A quantum dot of 13 unit cubes in two layers

Layer 1:
· · · ·
A B · ·
C D E F
· G · ·

Layer 2:
· · H ·
· · I ·
J K L ·
· · M ·

Layers are stacked along z, with x to the right and y up the page. Bound the lowest eigenvalue λ of the continuum −∇² in the union of A to M, with ψ = 0 on its surface. How is the kinetic energy shared between the directions?

Bounds, including the ranges in percent, are rounded outwards (lower ones down, upper ones up). Gaps and those ranges come from the printed bounds.

Enlarging the dot lowers λ, so the enclosing 4×4×2 box gives λ ≥ π²(1/16 + 1/16 + 1/4) ≥ 3.701. The ball of the same volume 13, with a radius just under 1.4587, lies lower too (Faber–Krahn), so λ ≥ π²/1.4587² ≥ 4.638. Along a wall-to-wall chord of length ℓ, the kinetic energy is at least π²/ℓ² per unit probability. Summed over the axis-parallel chords through a point, 1/ℓ² is 1/16 + 1/9 + 1/4 = 61/144 in D and L; 1/16 + 1/4 + 1/4 = 9/16 in C; 1/16 + 1/4 + 1 = 21/16 in E; 1/9 + 1/4 + 1 = 49/36 in B, J and K; 1/4 + 1/4 + 1 = 3/2 in A; 1/16 + 1 + 1 = 33/16 in F, H, I and M; and no less in G. So λ ≥ 61π²/144 ≥ 4.180.

A plane section, which costs at least its own lowest level (certified separately), can replace two of the chords. Each cube then pays for its section and for the chord normal to it.

normal | sections and their lower bounds | a cheapest cube | λ ≥
x | EHILM 8.03; BDGK 8.10; ACJ 9.58; F 19.73 | E: 8.03 + π²/16 | 8.64
y | CDEFJKL 3.49; AB 12.33; G, H, I, M 19.73 | L: 3.49 + π²/16 | 4.10
z | ABCDEFG 4.30; HIJKLM 7.94 | C: 4.30 + π²/4 | 6.76

The inscribed 3×1×2 box CDEJKL gives λ ≤ 49π²/36 ≤ 13.44. A better trial state mixes the normalized ground states of four boxes, each extended by zero: u₁ on CDEJKL (3×1×2, level 13.44), u₂ on ABCD (2×2×1, level 14.81), u₃ on HILM (1×4×1, level 20.36) and u₄ on BDG (1×3×1, level 20.84). Where they overlap, (∫uᵢuⱼ, ∫∇uᵢ·∇uⱼ) is (0.291, 1.77) for u₁u₂; (0.124, 0.521) for u₁u₃; (0.307, 1.44) for u₁u₄; (0.486, 6.54) for u₂u₄. These are rounded to the safe side, and ψ = 10u₁ + 5u₂ + u₃ + 2u₄ has ∫ψ² ≥ 183.58 and ∫|∇ψ|² ≤ 2193.79, so λ ≤ 11.96.

Hersch's method gives each shared face its own number p, and adds p∫ψ² over that face to the energy on one side and −p∫ψ² on the other, which changes nothing in total. Each cube then separates into intervals with these Robin coefficients at their ends (∞ at walls), and λ is at least the lowest cube's level. The table gives each interval's two coefficients and its ground state, with rounded constants and coordinates measured within the cube, and adds up the exact levels, each rounded down.

cube | x ends: ground state | y | z | level ≥
A | (∞, −0.6): sin(1.05x) | (−1.4, ∞): sinh(1.14(1−y)) | (∞, ∞): sin(πz) | 1.10 − 1.31 + 9.86 = 9.65
B | (0.6, ∞): sin(1.88(1−x)) | (−2, ∞): sinh(1.92(1−y)) | (∞, ∞): sin(πz) | 3.53 − 3.67 + 9.86 = 9.72
C | (∞, −0.8): sin(0.759x) | (∞, 1.4): sin(2.15y) | (∞, 1.3): sin(2.12z) | 0.57 + 4.61 + 4.49 = 9.67
D | (0.8, 1.5): cos(1.36x − 0.53) | (3.1, 2): sin(1.85y + 0.54) | (∞, 1.2): sin(2.09z) | 1.85 + 3.43 + 4.37 = 9.65
E | (−1.5, 3.1): sinh(1.44(1−x) + 0.50) | (∞, ∞): sin(πy) | (∞, −0.3): sin(1.35z) | −2.08 + 9.86 + 1.82 = 9.60
F | (−3.1, ∞): sinh(3.09(1−x)) | (∞, ∞): sin(πy) | (∞, ∞): sin(πz) | −9.54 + 9.86 + 9.86 = 10.18
G | (∞, ∞): sin(πx) | (∞, −3.1): sinh(3.09y) | (∞, ∞): sin(πz) | 9.86 − 9.54 + 9.86 = 10.18
H | (∞, ∞): sin(πx) | (−3.1, ∞): sinh(3.09(1−y)) | (∞, ∞): sin(πz) | 9.86 − 9.54 + 9.86 = 10.18
I | (∞, ∞): sin(πx) | (−3.1, 3.1): exp(−3.1y) | (∞, ∞): sin(πz) | 9.86 − 9.61 + 9.86 = 10.11
J | (∞, −0.7): sin(0.921x) | (∞, ∞): sin(πy) | (−1.3, ∞): sinh(0.978(1−z)) | 0.84 + 9.86 − 0.96 = 9.74
K | (0.7, −0.1): cos(0.663x − 0.81) | (∞, ∞): sin(πy) | (−1.2, ∞): sinh(0.790(1−z)) | 0.43 + 9.86 − 0.63 = 9.66
L | (0.1, ∞): sin(1.63(1−x)) | (3.1, 3.1): sin(2.00y + 0.57) | (0.3, ∞): sin(1.74(1−z)) | 2.66 + 3.98 + 3.03 = 9.67
M | (∞, ∞): sin(πx) | (∞, −3.1): sinh(3.09y) | (∞, ∞): sin(πz) | 9.86 − 9.54 + 9.86 = 10.18

Hence λ ≥ 9.60, set by E, which beats the planes' 8.64. Subdividing tightens this. Each row below uses the optimal p on its grid for the lower bound, and Rayleigh–Ritz with piecewise triquadratic functions for the upper one. Graded parts grow as 1:3:5 from both ends.

parts per side | numbers p | functions | lower | upper | gap/upper | time
1 | 15 | 31 | 9.70 | 11.08 | 12% | 10 ms
2 equal | 216 | 495 | 9.91 | 10.87 | 8.8% | 40 ms
4 equal | 2112 | 5215 | 10.29 | 10.76 | 4.4% | 0.4 s
4 graded | 2112 | 5215 | 10.42 | 10.73 | 2.9% | 0.5 s
6 graded | 7560 | 19151 | 10.54 | 10.71 | 1.6% | 4.2 s

Let T be the ground state's kinetic energy along one axis. Multiplying that term by t is the same as dividing lengths along the axis by √t, and the new level is at most 10.71 + (t − 1)T.

axis | t | lower | upper | hence
x | 0.64 | 9.81 | 10.11 | T ≤ 2.50
x | 1.44 | 11.08 | 11.39 | T ≥ 0.840
y | 0.64 | 8.40 | 8.61 | T ≤ 6.42
y | 1.44 | 12.24 | 12.61 | T ≥ 3.47
z | 0.64 | 8.79 | 9.05 | T ≤ 5.34
z | 1.44 | 11.99 | 12.31 | T ≥ 2.90

With 10.54 ≤ λ ≤ 10.71, T is 7% to 24% of λ along x (the best trial state has 14.9%), 32% to 61% of λ along y (the best trial state has 47.5%) and 27% to 51% of λ along z (the best trial state has 37.6%).